Li₂⁵⁺ along a magnetic field of 1.2e9 T

Nuclei of charges 3 and 3 are fixed on the z axis at −0.3 and 0.3, at distances r₁ and r₂ from the electron. In atomic units the nonrelativistic electron has H = ½(p + A)² − 2500 − 3/r₁ − 3/r₂, with A = 2500(−y, x, 0), so B = 5000, and the lowest Landau level is at 0. In the 3D continuum, enclose E, the lowest level with L_z = −3.

Bounds, including those on constants and percentages, are rounded outwards (lower ones down, upper ones up), as are the least and greatest depths. Gaps and percentages come from the printed numbers.

A share 0.015 of p²/2 holds the united charge's level n = 4 at −1.125/0.015, and lowers the Landau level by 10000(1 − √0.985) ≈ 75.3, so E ≥ −151.

The Landau level n costs 5000n. Let Vₙ(z) be the attraction's element between levels 0 and n. A unit charge at the origin has V₀ = 50·[(15 − 18ζ² + 12ζ⁴ − 8ζ⁶)g + 30ζ − 16ζ³ + 8ζ⁵]/48, with ζ = 50·|z| and g = √π exp(ζ²) erfc ζ. That peaks at (5/16)√(2500π) ≤ 27.7, where (Vₙ/V₀)² = 1/16, 9/640 and 5/1024 for n = 1, 2, 3, and falls as 1/|z| − 0.0008/|z|³. On n ≥ 1, a computed matrix norm gives 1/r ≤ 0.43n√B, so the attraction uses at most 6·0.43/√5000 ≤ 0.037 of those levels' cost. Completing the square on them puts E between the lowest levels of the 1D wells V₀ (of all the nuclei) and
  W = V₀ + Y/0.963,  Y = Σ Vₙχₙ over all n ≥ 1.
Freezing z gives χₙ = Vₙ/(5000n), and Schur's test allows the smoothed χₙ = (5000n + ½p_z²)⁻¹Vₙ. The table's Y is summed from unrounded Vₙ.
z | axial attraction | V₀ | V₁ | V₂ | frozen Y | smoothed Y
0 | 20.0 | 19.8 | 0.0860 | 8.8e-4 | 1.5e-6 | 1.5e-6
0.3 | ∞ | 88.1 | 20.8 | 9.9 | 0.10 | 0.085
0.31 | 305 | 84.3 | 18.1 | 7.9 | 0.074 | 0.067
0.32 | 155 | 75.9 | 13.3 | 4.8 | 0.038 | 0.038
0.34 | 79.7 | 58.9 | 6.19 | 1.4 | 0.0079 | 0.0089
0.38 | 41.9 | 38.1 | 1.59 | 0.16 | 5.1e-4 | 5.8e-4
0.5 | 18.8 | 18.5 | 0.142 | 0.0031 | 4.0e-6 | 4.1e-6
1.1 | 5.89 | 5.89 | 0.00277 | 3.7e-6 | 1.5e-9 | 1.5e-9

The nodes of u″ = −q²u, q² = 2(depth + ε), count the levels below ε. Take ε = −45.1 with the frozen W's greatest depth in each step, and ε = −31.7 with V₀'s least. Start from u′(0) = 0, by symmetry, and carry q and u′/u unrounded.
z | greatest | q | final u′/u | least | q | final u′/u
0 to 0.16 | 27.2 | 5.98i | 4.45 | 19.8 | 4.88i | 3.19
0.16 to 0.21 | 36.5 | 4.15i | 4.34 | 27 | 3.07i | 3.15
0.21 to 0.24 | 47.6 | 2.24 | 3.71 | 36.3 | 3.03 | 2.63
0.24 to 0.27 | 67.6 | 6.71 | 2.10 | 47.4 | 5.60 | 1.55
0.27 to 0.29 | 84.6 | 8.89 | 0.485 | 67.4 | 8.45 | 0.108
0.29 to 0.31 | 88.2 | 9.28 | −1.25 | 84.2 | 10.2 | −2.02
0.31 to 0.33 | 84.4 | 8.87 | −2.91 | 66.9 | 8.39 | −3.58
0.33 to 0.35 | 67.1 | 6.63 | −4.03 | 52 | 6.37 | −4.74
0.35 to 0.38 | 52.2 | 3.77 | −5.07 | 38 | 3.55 | −5.98
0.38 to 0.45 | 38.2 | 3.71i | −6.33 | 23.2 | 4.12i | −8.13
Beyond 0.45 the depths 23.4 and 0 add a node if u′/u < −6.59 and −7.96. With 0 and 1 nodes in z > 0, −45.1 ≤ E ≤ −31.7.

With fine steps, and χ₁ to χ_N smoothed and used in the trial f(z)(|0⟩ + Σχₙ|n⟩):
N | lower | upper | gap/binding | seconds
0 | −38.402 | −38.384 | 0.047% | 0.5
1 | −38.4010 | −38.3968 | 0.011% | 0.5
3 | −38.4009 | −38.3980 | 0.0076% | 0.5
10 | −38.4009 | −38.3981 | 0.0073% | 0.6
40 | −38.4009 | −38.3981 | 0.0073% | 0.6
Relative gaps use the electron's binding energy at the best upper bound, 38.3981, or about 1040 eV. The adiabatic approximation, which keeps V₀ alone, has its level between −38.3867 and −38.3846. So the fine steps account for a gap of at most 0.0055%, and that approximation misses between 0.029% and 0.043% of the binding. The binding energy is overstated 3.9 times by the shared kinetic energy.

The adiabatic state has ⟨V₀⟩ ≈ 46.1 and √⟨z²⟩ ≈ 0.304 (uncertified), and rms distance from the axis √(8/5000) ≈ 0.0400.

At spacing R the nuclei repel with 9/R:
R | E from | to | total from | to
0.15 | −63.171 | −63.165 | −3.171 | −3.165
0.3 | −49.361 | −49.357 | −19.361 | −19.357
0.45 | −42.108 | −42.104 | −22.108 | −22.104
0.6 | −38.401 | −38.398 | −23.401 | −23.398
0.9 | −35.468 | −35.465 | −25.468 | −25.465
1.2 | −34.442 | −34.439 | −26.942 | −26.939
2.4 | −33.149 | −33.145 | −29.399 | −29.395
These points don't bracket a minimum. A lone Li²⁺ with L_z = −3 has its lowest level between −31.895 and −31.892, below every total here.